An electron in a disc with a magnetic field and a Robin wall: Temple and Lehmann bounds

In effective atomic units, H = ½(−i∇ + A)² acts in the 2D continuum region r < 0.25, with ∂ψ/∂r = −0.25ψ at r = 0.25. The vector potential A_φ = 32r describes a uniform field B = 64. States go as e^(imφ). Enclose E, the lowest level with m = 0. Levels are counted within that sector.

Bounds, including intermediate ones, are rounded outwards (lower ones down, upper ones up). Gaps and percentages come from the printed numbers.

If E < ρ ≤ E₂, the second level, then (H − E)(H − ρ) ≥ 0. That gives Temple's E ≥ ⟨H⟩ − variance/(ρ − ⟨H⟩) whenever ⟨H⟩ < ρ. Here ½(m/r + A_φ)² = 512r². Since 512r² ≥ 0, and the second level without it is at least 118.4, E₂ ≥ 118.4. Rounding down, take ρ = 118.

Put r = 0.25x and write the radial function as f(x). On 0 < x < 1,
  Hf = [−8x f″ − 8f′ + 32x³ f]/x.
The measure is x dx, and f needs f′(1) = −(1/16)f(1). The first three basis functions are
  f₁ = 33 − x²,  Hf₁ = 32 + 1056x² − 32x⁴
  f₂ = 65x² − 33x⁴,  Hf₂ = −2080 + 4224x² + 2080x⁴ − 1056x⁶
  f₃ = 97x⁴ − 65x⁶,  Hf₃ = −12416x² + 18720x⁴ + 3104x⁶ − 2080x⁸
i, j | ⟨fᵢ, fⱼ⟩ | ⟨fᵢ, Hfⱼ⟩ | ⟨Hfᵢ, Hfⱼ⟩
1, 1 | 3169/6 | 8884 | 2918656/15
1, 2 | 8353/24 | 36368/5 | 5326336/15
2, 2 | 16609/60 | 12052 | 136658176/105
1, 3 | 1039/4 | 90904/15 | 44422912/105
2, 3 | 8971/40 | 258500/21 | 186490816/105
3, 3 | 40289/210 | 316298/21 | 1092938368/315

Alone, f₁ has ⟨H⟩ = 53304/3169 ≈ 16.820 and variance 85.47. Subtracting 85.47/101.2 ≈ 0.845 gives E ≥ 15.975.
The 2×2 secular equation ε² − 150.033ε + 2160.34 ≈ 0 has roots 16.135 and 133.90 (rounded up), so E ≤ 16.135. Lehmann's vector, which maximizes the Temple bound, is near
  f = 5f₁ − f₂ = 165 − 70x² + 33x⁴,
  Hf = 2240 + 1056x² − 2240x⁴ + 1056x⁶,
with ⟨H⟩ ≈ 16.140685 and variance 0.96770. Subtracting 0.96770/101.86 ≈ 0.009500 gives E ≥ 16.13118.
The 3×3 secular equation ε³ − 601.8865ε² + 68623.86ε − 954649.0 ≈ 0 has roots 16.133, 129.78 and 455.99 (rounded up), so E ≤ 16.133. Lehmann's vector is near
  f = 72f₁ − 17f₂ + f₃ = 2376 − 1177x² + 658x⁴ − 65x⁶,
  Hf = 37664 − 8192x² − 18944x⁴ + 21056x⁶ − 2080x⁸,
with ⟨H⟩ ≈ 16.132987 and variance 0.03480. Subtracting 0.03480/101.9 ≈ 0.000342 gives E ≥ 16.132645.

More polynomials close the gap, which is given relative to Δ = E₂ − E ≈ 114:
functions | Ritz upper | Temple with Ritz's vector | Lehmann lower | gap/Δ | seconds
1 | 16.83 | 15.97 | 15.97 | 0.0075 | 0.001
2 | 16.1342 | 16.1289 | 16.1312 | 2.6e-5 | 0.002
3 | 16.13294 | 16.13259 | 16.13267 | 2.4e-6 | 0.006
4 | 16.13290228 | 16.13290167 | 16.13290184 | 3.9e-9 | 0.006

The lower bound that each floor gives, with three functions (the last is min Hψ/ψ for a polynomial with one node):
floor | ρ | Lehmann
potential's minimum | 118.4 | 16.132677
local energy | 129 | 16.132788
At ρ = 118, raising the lower bound from 16.13267 to 16.13290184 closes 86% of the 3-function gap.

The sector's lowest level of H + gr² is concave in g, with slope ⟨r²⟩. Local-energy bounds put it above 16.41478 at g = 10, above 15.85047 at g = −10 and below 16.13291 at g = 0. The two chords give 0.028187 ≤ ⟨r²⟩ ≤ 0.028244.